A one-dimensional mixture of three Bose gases and two Fermi gases with contact repulsion

Spinless particles fill an infinite line, with ħ = 1, total density 1 and pair potentials λc δ(x − x′). We bound the ground-state energy per particle, E, at λ = 0.05, 0.2, 1 and 2.

Species | Density | Mass | c with A | c with B | c with C | c with D | c with E
A (boson) | 0.2 | 1 | 6 | 3 | 0 | 0 | 5
B (boson) | 0.1 | 1 | 3 | 3 | 2 | 0 | 0
C (boson) | 0.1 | 1 | 0 | 2 | 4 | 2 | 0
D (fermion) | 0.3 | 1 | 0 | 0 | 2 | – | 2
E (fermion) | 0.3 | 1 | 5 | 0 | 0 | 2 | –

Bounds on E and e(γ) are rounded outwards (lower ones down, upper ones up). Gaps come from the printed numbers.

A Lieb–Liniger gas of density n, inverse mass μ and coupling g has the energy density μn³e(γ)/2, with γ = g/(μn). Here e rises from γ at weak coupling to π²/3, and is enclosed from its integral equation, at the unrounded γ. The lowest state of any symmetry is bosonic, so this is a lower bound for any set of species that share μ and g. Split H into such pieces, where the μ's of those that hold a species add to at most its 1/mass, and the g's of those that hold a pair to at most its λc. The pieces' energies add to a lower bound. Like fermions never meet, so their coupling counts as ∞.

λ | Piece | n | μ | g | γ | e(γ) ≥ | Energy
0.05 | AB | 0.3 | 0.46 | 0.05 | 0.362 | 0.2782 | 0.00173
0.05 | AE | 0.5 | 0.13 | 0.25 | 3.85 | 1.552 | 0.01261
0.05 | BC | 0.2 | 0.54 | 0.1 | 0.926 | 0.6023 | 0.00130
0.05 | CD | 0.4 | 0.031 | 0.1 | 8.06 | 2.152 | 0.00213
0.05 | DE | 0.6 | 0.039 | 0.1 | 4.27 | 1.638 | 0.00690
0.05 | D | 0.3 | 0.93 | ∞ | ∞ | 3.289 | 0.04129
0.05 | E | 0.3 | 0.831 | ∞ | ∞ | 3.289 | 0.03690
So E ≥ 0.1028. Unused coupling: AB 0.1.
0.2 | AB | 0.3 | 0.47 | 0.2 | 1.42 | 0.8285 | 0.0053
0.2 | AE | 0.5 | 0.53 | 1 | 3.77 | 1.536 | 0.0509
0.2 | BC | 0.2 | 0.53 | 0.399 | 3.76 | 1.534 | 0.0033
0.2 | CD | 0.4 | 0.13 | 0.4 | 7.69 | 2.116 | 0.0088
0.2 | DE | 0.6 | 0.15 | 0.4 | 4.44 | 1.671 | 0.0271
0.2 | C | 0.1 | 0.34 | 0.001 | 0.0294 | 0.02732 | 5×10⁻⁶
0.2 | D | 0.3 | 0.72 | ∞ | ∞ | 3.289 | 0.0320
0.2 | E | 0.3 | 0.32 | ∞ | ∞ | 3.289 | 0.0142
So E ≥ 0.141. Unused coupling: AB 0.4, BB 0.001, BC 0.001.
1 | AB | 0.3 | 0.39 | 1 | 8.55 | 2.196 | 0.0116
1 | AE | 0.5 | 0.61 | 5 | 16.4 | 2.621 | 0.0999
1 | BC | 0.2 | 0.52 | 1.94 | 18.7 | 2.689 | 0.0056
1 | CD | 0.4 | 0.476 | 2 | 10.5 | 2.345 | 0.0357
1 | DE | 0.6 | 0.39 | 2 | 8.55 | 2.196 | 0.0925
1 | B | 0.1 | 0.09 | 0.06 | 6.67 | 2.003 | 0.0001
1 | C | 0.1 | 0.004 | 0.06 | 150 | 3.203 | 6×10⁻⁶
1 | D | 0.3 | 0.134 | ∞ | ∞ | 3.289 | 0.0059
So E ≥ 0.251. Unused coupling: AB 2, BC 0.06.
2 | AB | 0.3 | 0.5 | 2.7 | 18.0 | 2.671 | 0.0180
2 | AE | 0.5 | 0.5 | 9.27 | 37.1 | 2.962 | 0.0926
2 | BC | 0.2 | 0.5 | 3.27 | 32.7 | 2.923 | 0.0058
2 | CD | 0.4 | 0.5 | 4 | 20.0 | 2.724 | 0.0436
2 | DE | 0.6 | 0.5 | 4 | 13.3 | 2.501 | 0.1351
So E ≥ 0.295. Unused coupling: AA 0.03, AB 3.3, AE 0.73, BB 0.03, BC 0.73, CC 0.73.

From above, a group of species shares one Lieb–Liniger wavefunction, with μ averaged over its particles and g over its pairs. Groups that overlap are independent, and add the mean field λc n n′ for each two of their species. Separate domains divide the line; n is then the density inside one, and its energy is weighted by its share.

λ | Group | Domain (share) | n | μ | g | γ | e(γ) ≤ | Energy
0.05 | AB | 1 (1) | 0.3 | 1 | 13/60 | 0.722 | 0.4951 | 0.00668
0.05 | C | 1 (1) | 0.1 | 1 | 0.2 | 2.00 | 1.051 | 0.00053
0.05 | D | 1 (1) | 0.3 | 1 | ∞ | ∞ | 3.290 | 0.04442
0.05 | E | 1 (1) | 0.3 | 1 | ∞ | ∞ | 3.290 | 0.04442
Mean field adds 0.02800, so E ≤ 0.1241.
0.2 | AB | 1 (1) | 0.3 | 1 | 13/15 | 2.89 | 1.323 | 0.0179
0.2 | C | 1 (1) | 0.1 | 1 | 0.8 | 8.00 | 2.147 | 0.0011
0.2 | D | 1 (1) | 0.3 | 1 | ∞ | ∞ | 3.290 | 0.0444
0.2 | E | 1 (1) | 0.3 | 1 | ∞ | ∞ | 3.290 | 0.0444
Mean field adds 0.1120, so E ≤ 0.220.
1 | A | 1 (0.5) | 0.4 | 1 | 6 | 15.0 | 2.5720 | 0.04115
1 | D | 1 (0.5) | 0.6 | 1 | ∞ | ∞ | 3.2899 | 0.17765
1 | BC | 2 (0.5) | 0.4 | 1 | 2.75 | 6.88 | 2.0282 | 0.03245
1 | E | 2 (0.5) | 0.6 | 1 | ∞ | ∞ | 3.2899 | 0.17765
So E ≤ 0.429.
2 | A | 1 (0.5) | 0.4 | 1 | 12 | 30.0 | 2.894 | 0.0463
2 | D | 1 (0.5) | 0.6 | 1 | ∞ | ∞ | 3.290 | 0.1777
2 | BC | 2 (0.5) | 0.4 | 1 | 5.5 | 13.8 | 2.521 | 0.0403
2 | E | 2 (0.5) | 0.6 | 1 | ∞ | ∞ | 3.290 | 0.1777
So E ≤ 0.442.

Method | λ = 0.05 | λ = 0.2 | λ = 1 | λ = 2
E ≥, pieces of one species (0.05 s per λ) | 0.0932 | 0.098 | 0.103 | 0.104
E ≥, pieces of up to two species (0.1 s) | 0.1028 | 0.141 | 0.251 | 0.295
E ≥, pieces of up to three species (0.1 s) | 0.1028 | 0.141 | 0.251 | 0.295
E ≥, pieces of up to four species (0.1 s) | 0.1028 | 0.141 | 0.251 | 0.295
E ≥, pieces of up to five species (0.1 s) | 0.1028 | 0.141 | 0.251 | 0.295
E ≤, all independent | 0.1243 | 0.223 | 0.724 | 1.345
E ≤, one group | 1.6450 | 1.645 | 1.645 | 1.645
E ≤, all apart | 0.5970 | 0.828 | 1.236 | 1.397
E ≤, best grouping | 0.1241 | 0.220 | 0.429 | 0.442
best gap/upper bound | 17% | 36% | 41% | 33%